Bounds on the magnetization curve of the spin-1/2 Heisenberg antiferromagnet on the triangular kagome lattice, J = (1, 1)

Spins 1/2 sit on the infinite triangular kagome lattice (a kagome lattice with a small triangle set into each triangle). Its 2D cell has nine sites (A1 to A3, B1 to B6), and B5(0,−1) is B5 shifted by (0,−1) cells. Each cell's 18 bonds form two symmetry classes:
class 1, J₁ = 1: A1–B1, A1–B3, A1–B5(0,−1), A1–B6(0,−1), A2–B1, A2–B2, A2–B4, A2–B5, A3–B2, A3–B3, A3–B4(−1,0), A3–B6(−1,0) (making a connected net)
class 2, J₂ = 1: B1–B2, B1–B3, B2–B3, B4–B5, B4–B6, B5–B6 (making triangles)
H = Σ J Sᵢ·Sⱼ − h Σ Sᶻᵢ counts each bond once, with ħ = 1. Bound the ground-state energy per site e at every h ≥ 0, and the field h* at which all spins become polarized.

Decimal bounds and ranges are rounded outwards (lower ends down, upper ends up). Gaps and the trial energy's size come from the rounded bounds.

Let c₁, c₂ be the mean of ⟨S·S⟩ over each class, and m that of ⟨Sᶻ⟩, which by site letter is m = (1/3)m(A) + (2/3)m(B). Then e = (4/3)c₁ + (2/3)c₂ − hm. A piece with total spin T has Tᶻ ≤ T, so any rising line under its levels, plotted against T, is an operator inequality in Tᶻ. Averaged over the piece's symmetry copies, it holds for these means in any state. S₁, S₂, … are a piece's spins as listed, and a sum of spins shares its letter with its quantum number.

The bond A1–B1 has levels −3/4, 1/4 at T = 0, 1, so c₁ ≥ max[−3/4, m(A) + m(B) − 3/4].
The bond B1–B2 likewise gives c₂ ≥ max[−3/4, 2m(B) − 3/4].
(a) On the triangle {A2, B1, B2}, T = S₁+S₂+S₃ gives S₁·S₂ + S₁·S₃ + S₂·S₃ = (1/2)T(T+1) − 9/8. Its lowest level for each T is −3/4, 3/4 at T = 1/2, 3/2, and Tᶻ averages to m(A) + 2m(B). So
  2c₁ + c₂ ≥ max[−3/4, (3/2)m(A) + 3m(B) − 3/2].

Minimizing e under these, with c₁ ≤ 1/4, c₂ ≤ 1/4, |m(A)| ≤ 1/2 and |m(B)| ≤ 1/2, gives a broken line:
h | optimal c₁, c₂ | optimal m(A), m(B) | e ≥
0 to 3 | 0, −3/4 | 1/2, 0 | −1/2 − (1/6)h
above 3 | 1/4, 1/4 | 1/2, 1/2 | 1/2 − (1/2)h
As e is concave in h, and its slope is at least −1/2, only the corners need proof, each by a positive combination of the inequalities:
  h = 0: e = (2/3)(2c₁ + c₂) ≥ −1/2
  h = 3: e = (1/3)(4c₁ + 2c₂ − 3m(A) − 6m(B)) ≥ −1

Trial states give upper bounds. In the cone state the spins have azimuth 0° at A1, 120° at A2, 240° at A3, 240° at B1, 0° at B2, 120° at B3, 0° at B4, 240° at B5, 120° at B6 in every cell, and one polar angle θ. So e ≤ −(1/4) sin²θ + (1/2) cos²θ − (1/2)h cos θ, which is least at cos θ = (1/3)h, up to 1.
State 1 has each class-2 triangle at its lowest level with T = Tᶻ = 1/2, shared equally by its sites, and the other spins down: c₁ = −1/12, c₂ = −1/4 and m = −1/18, so e ≤ −5/18 + (1/18)h.
State 2 has A1, A2 and A3 down and the rest up: c₁ = −1/4, c₂ = 1/4 and m = 1/6, so e ≤ −1/6 − (1/6)h.
State 3 has each class-2 triangle at its lowest level with T = Tᶻ = 1/2, shared equally by its sites, and the other spins up: c₁ = 1/12, c₂ = −1/4 and m = 5/18, so e ≤ −1/18 − (5/18)h.
State 4 has all spins up: c₁ = 1/4, c₂ = 1/4 and m = 1/2, so e ≤ 1/2 − (1/2)h.

The pieces are added one at a time below. Gaps are relative to 0.277, the size of the trial energy at h = 0. The last column is what the inequalities allow once e is at most the trial energy, before that is rounded.
h | e ≥ from bonds | with (a) | e ≤ | gap | m over its saturated value
0 | −1.500 | −0.500 | −0.277 (state 1) | 81% | ≤ 0.49
0.5 | −1.500 | −0.584 | −0.270 (cone) | 113% | ≤ 0.59
1 | −1.500 | −0.667 | −0.333 (state 2) | 121% | ≤ 0.67
1.5 | −1.500 | −0.750 | −0.472 (state 3) | 100% | ≤ 0.71
2 | −1.500 | −0.834 | −0.611 (state 3) | 81% | 0.11 to 0.78
2.5 | −1.500 | −0.917 | −0.770 (cone) | 53% | 0.21 to 0.92

Above h = 3 the lower bound equals the polarized state's energy, so h* ≤ 3. The cone is lower than that state up to h = 3. So h* = 3 exactly.